How densely can bosons fill a Landau level with some angular momenta forbidden?

Two species of bosons, in equal numbers, occupy one Landau level of the infinite plane, with magnetic length 1, and m is a pair's relative angular momentum. We bound the greatest filling ν, in particles per flux quantum, at which (a) no like pair has m = 0, and no unlike pair m = 1; (b) no like pair has m = 0 or 2, and no unlike pair m = 0 or 3; (c) no like pair has m = 0 or 4, and no unlike pair m = 0, 1 or 3.

Ceilings on ν are rounded up, and ratios come from the printed numbers.

A particle has on average aₘ ≥ 0 partners of relative angular momentum m in its own species, and bₘ ≥ 0 in the other. The guiding centres Rⱼ have three nonnegative structure factors s = ⟨|Σⱼσⱼ exp(ik·Rⱼ)|²⟩/N, averaged over angles. In s₊, σ = 1 and the mean density's peak is removed; in s₋, σ = ±1 by species; and in sₓ, σ flips the species. With [f] = ∫s f exp(−x/2) dx, x = k² and Laguerre's Lₘ(x),

aₘ = ν − 2(−1)ᵐ + ([Lₘ]₊ + [Lₘ]₋)/2, bₘ = ν + ([Lₘ]₊ − [Lₘ]₋)/2, [Lₘ]ₓ = (−1)ᵐ(2 + bₘ).

The last relation holds because swapping a pair's labels is, by the statistics, swapping its positions. Likewise aₘ = 0 for odd m. A nonnegative function has a nonnegative moment, and adding amplitudes until only ν is left caps ν. Interval arithmetic proves each inequality for all x ≥ 0.

(a) a₀ = b₁ = 0. Laughlin's Π(zᵢ − zⱼ)², with the species apart, reaches ν = 1/2.
W₊ = 0.865L₀ + 0.155L₁ − 0.02L₃ = 1 − 0.095x − 0.06x²/2 + 0.02x³/6 ≥ 0
W₋ = W₊ ≥ 0

x | 0.5 | 1 | 2 | 5 | 7.4 | 10 | 15
W₊ | 0.945 | 0.878 | 0.717 | 0.192 | 0.005 | 0.383 | 4.075

So 0 ≤ [W₊]₊ + [W₋]₋ = 2.92 − 2ν, and ν ≤ 1.4600.

(b) a₀ = a₂ = b₀ = b₃ = 0. Laughlin's Π(zᵢ − zⱼ)⁴, with the species apart, reaches ν = 1/4.
W₊ = 0.598L₀ + 0.255L₁ + 0.146L₂ + 0.025L₃ − 0.013L₄ − 0.011L₅ = 1 − 0.515x + 0.033x²/2 + 0.137x³/6 − 0.068x⁴/24 + 0.011x⁵/120 ≥ 0
W₋ = 0.511L₀ + 0.255L₁ + 0.146L₂ + 0.056L₃ + 0.013L₄ = 0.981 − 0.767x + 0.392x²/2 − 0.108x³/6 + 0.013x⁴/24 ≥ 0

x | 0.5 | 1 | 2 | 3.1 | 3.2 | 3.4 | 9.1 | 13.5
W₊ | 0.749 | 0.522 | 0.176 | 0.007 | 0.003 | 0.0002 | 1.177 | 0.227
W₋ | 0.644 | 0.393 | 0.096 | 0.001 | 0.001 | 0.004 | 0.382 | 0.052

So 0 ≤ [W₊]₊ + [W₋]₋ + 0.026b₄ + 0.011b₅ = 1.642 − 2ν, and ν ≤ 0.8210.

(c) a₀ = a₄ = b₀ = b₁ = b₃ = 0. Halperin's state, with powers 6 (like) and 4 (unlike), reaches ν = 1/5.
W₊ = 0.86L₀ + 0.15L₁ − 0.02L₃ = 0.99 − 0.09x − 0.06x²/2 + 0.02x³/6 ≥ 0

x | 0.5 | 1.2 | 2 | 4 | 6.8 | 7.4 | 10 | 15
W₊ | 0.938 | 0.845 | 0.717 | 0.363 | 0.039 | 0.032 | 0.423 | 4.140

So 0 ≤ [W₊]₊ = 1.46 − 1.98ν, and ν ≤ 0.7374.

Optimized ceilings on ν follow, first from the pair constraints up to a given m, and last with one group of them left out.

Constraints | (a) | (b) | (c) | Time
m ≤ 1 | 2.0001 | – | – | 0.02 s
m ≤ 3 | 1.4575 | 1.0001 | – | 0.07 s
m ≤ 4 | – | – | 0.7288 | 0.08 s
m ≤ 5 | 1.3921 | 0.8188 | 0.6961 | 0.1 s
m ≤ 7 | 1.3895 | 0.8025 | 0.6948 | 0.2 s
m ≤ 11 | 1.3835 | 0.7971 | 0.6935 | 0.3 s
m ≤ 15 | 1.3787 | 0.7969 | 0.6923 | 0.4 s
m ≤ 19 | 1.3786 | 0.7968 | 0.6923 | 0.9 s
m ≤ 19 without the statistics' zeros | 1.7225 | 1.0001 | 1.0001 | –
m ≤ 19 without aₘ ≥ 0 | 1.4496 | 0.8108 | 0.6952 | –
m ≤ 19 without bₘ ≥ 0 | 1.3786 | 0.7969 | 0.7276 | –
m ≤ 19 without sₓ ≥ 0 | 1.3786 | 0.7968 | 0.6923 | –

So the greatest filling lies (a) between 1/2 and 1.3786, a ratio of 2.76; (b) between 1/4 and 0.7968, a ratio of 3.19; (c) between 1/5 and 0.6923, a ratio of 3.46. With pair constraints alone, the relaxations' optima begin with these uncertified amplitudes, where 0 means under 0.0005:

m | 0 | 1 | 2 | 3 | 4 | 5 | 6 | 7 | 8 | 9
(a) aₘ | 0 | 0 | 5.45 | 0 | 0 | 0 | 2.04 | 0 | 8.06 | 0
(a) bₘ | 1.63 | 0 | 3.84 | 0.002 | 1.71 | 0.005 | 1.91 | 1.02 | 4.27 | 0.01
(b) aₘ | 0 | 0 | 0 | 0 | 5.89 | 0 | 0 | 0 | 0 | 0
(b) bₘ | 0 | 2.49 | 0.98 | 0 | 0 | 0 | 0.53 | 0.79 | 3.75 | 1.40
(c) aₘ | 0 | 0 | 3.76 | 0 | 0 | 0 | 0 | 0 | 3.43 | 0
(c) bₘ | 0 | 0 | 1.75 | 0 | 0 | 0 | 0 | 5.12 | 1.14 | 0